Temple and Schur bounds for Fe₄ as a sulfide-bridged chain

Sites 1, 4 are Fe²⁺ (s = 2); sites 2, 3 are Fe³⁺ (s = 5/2). H = Σ J Sᵢ·Sⱼ over 3 bonds (model values, cm⁻¹):
J = 220 on 2–3
J = 200 on 3–4
J = 150 on 1–2
Bound E(S), the lowest energy of total spin S, and find the ground state's spin.

Bounds are rounded outwards (lower ones down, upper ones up), and the squared elements w and the terms of Schur's sum are rounded up. Errors and differences come from the printed numbers.

With S(…) summing spins, H is H₀ = 220 S(2,4)·S₃ plus V = 150 S₁·S₂ − 20 S₃·S₄. If S(2,4) and S(2,3,4) have spins a and b, H₀ has Kambe's levels ε = −110 a(a+1) + 110 b(b+1) − 962.5. Piece by piece,
  150 S₁·S₂ ≥ −150×2×(5/2 + 1) = −1050
  −20 S₃·S₄ ≥ −20×(5/2)×2 = −100
So V ≥ −1050 − 100 = −1150.

By Weyl, a sector's nth level is at least its nth ε − 1150; ρ is this bound for n = 2. Its first Kambe state has ⟨H⟩ = η ≥ E, where each bond of V adds J × projection factors × the dot product of the groups it joins. V's squared elements w to other states follow from 6j symbols, and only nonzero ones are listed. Temple gives E ≥ η − Σw/(ρ − η) if η < ρ. The Schur complement gives E ≥ L if L < ρ and Σ w/(ε − 1150 − L) ≤ η − L.

S = 0, 5 multiplets: (a, b) = (9/2, 2) at ε = −3025, (7/2, 2) at −2035, (5/2, 2) at −1265, (3/2, 2) at −715, …
  η = −3025 + 150×(55/54)×(−6) − 20×(4/9)×(−55/4) = −34375/9, between −3819.45 and −3819.44, and ρ = −3185.
  To (7/2, 2) at −2035: w = (150 − 20)²×125/81 < 26081
  Temple: E ≥ −3819.45 − 26081/634.44 ≥ −3860.6.
  Schur: L = −3858.2 works, as 26081/673.2 ≤ 38.75 ≤ 38.75.

S = 1, 13 multiplets: (a, b) = (9/2, 2) at ε = −3025, (7/2, 1) at −2475, (9/2, 3) at −2365, (7/2, 2) at −2035, …
  η = −3025 + 150×(55/54)×(−5) − 20×(4/9)×(−55/4) = −11000/3, between −3666.667 and −3666.666, and ρ = −3625.
  To (7/2, 1) at −2475: w = 150²×5/4 = 28125
  To (9/2, 3) at −2365: w = 150²×1375/1458 < 21220
  To (7/2, 2) at −2035: w = (5×150 − 6×20)²×125/2916 < 17014
  To (7/2, 3) at −1375: w = 150²×10/729 < 308.65
  Temple: E ≥ −3666.667 − 66667.65/41.666 ≥ −5266.8, worse than Weyl's −4175.
  Schur: L = −3867.8 works, as 28125/242.8 + 21220/352.8 + 17014/682.8 + 308.65/1342.8 ≤ 115.837 + 60.148 + 24.918 + 0.23 = 201.133 ≤ 201.133.

S = 2, 18 multiplets: (a, b) = (9/2, 2) at ε = −3025, (7/2, 1) at −2475, (9/2, 3) at −2365, (7/2, 2) at −2035, …
  η = −3025 + 150×(55/54)×(−3) − 20×(4/9)×(−55/4) = −30250/9, between −3361.12 and −3361.11, and ρ = −3625.
  To (7/2, 1) at −2475: w = 150²×35/12 = 65625
  To (9/2, 3) at −2365: w = 150²×1375/567 < 54564
  To (7/2, 2) at −2035: w = (150 − 2×20)²×125/324 < 4669
  To (7/2, 3) at −1375: w = 150²×20/567 < 793.7
  Temple fails, as η ≥ ρ.
  Schur: L = −3840.7 works, as 65625/215.7 + 54564/325.7 + 4669/655.7 + 793.7/1315.7 ≤ 304.25 + 167.53 + 7.13 + 0.61 = 479.52 ≤ 479.58.

S = 3, 20 multiplets: (a, b) = (9/2, 2) at ε = −3025, (7/2, 1) at −2475, (9/2, 3) at −2365, (7/2, 2) at −2035, …
  η = −3025 + 0 − 20×(4/9)×(−55/4) = −26125/9, between −2902.78 and −2902.77, and ρ = −3625.
  To (7/2, 1) at −2475: w = 150²×10/3 = 75000
  To (9/2, 3) at −2365: w = 150²×1375/378 < 81846
  To (7/2, 2) at −2035: w = 20²×125/81 < 617.3
  To (7/2, 3) at −1375: w = 150²×10/189 < 1191
  Temple fails, as η ≥ ρ.
  Schur: L = −3765.5 works, as 75000/140.5 + 81846/250.5 + 617.3/580.5 + 1191/1240.5 ≤ 533.81 + 326.74 + 1.07 + 0.97 = 862.59 ≤ 862.72.

Diagonalization certifies −3839.9516 ≤ E(0) ≤ −3839.9515. Errors from that upper end, relative to η − E ≈ −3819.44 + 3839.9515 = 20.5115, with Schur and Ritz keeping the lowest Kambe states exactly:
  Weyl: ≥ −4175 (1633%)
  Temple: ≥ −3860.6 (101%)
  1 state: ≥ −3858.2 (89%), ≤ −3819.44 (100%)
  2 states: ≥ −3840.31 (1.7%), ≤ −3839.38 (2.8%)
  3 states: ≥ −3839.9583 (0.033%), ≤ −3839.939 (0.061%)
Second-order perturbation theory, −3819.44 − 26081/990 ≈ −3845.8, is too low by 29% of η − E.

For other spins Weyl gives E(4) ≥ −4175 from (9/2, 2), E(5) ≥ −3515 from (9/2, 3), E(6) ≥ −2635 from (9/2, 4), and no less for the rest. Schur improves that to E(4) ≥ −3576.8. That leaves S = 0, 1 and 2 open. With every sector diagonalized, E(0) ≤ −3839.9515 and any other spin has E ≥ −3741.22, so 0 is lowest, by at least 98.7315 cm⁻¹.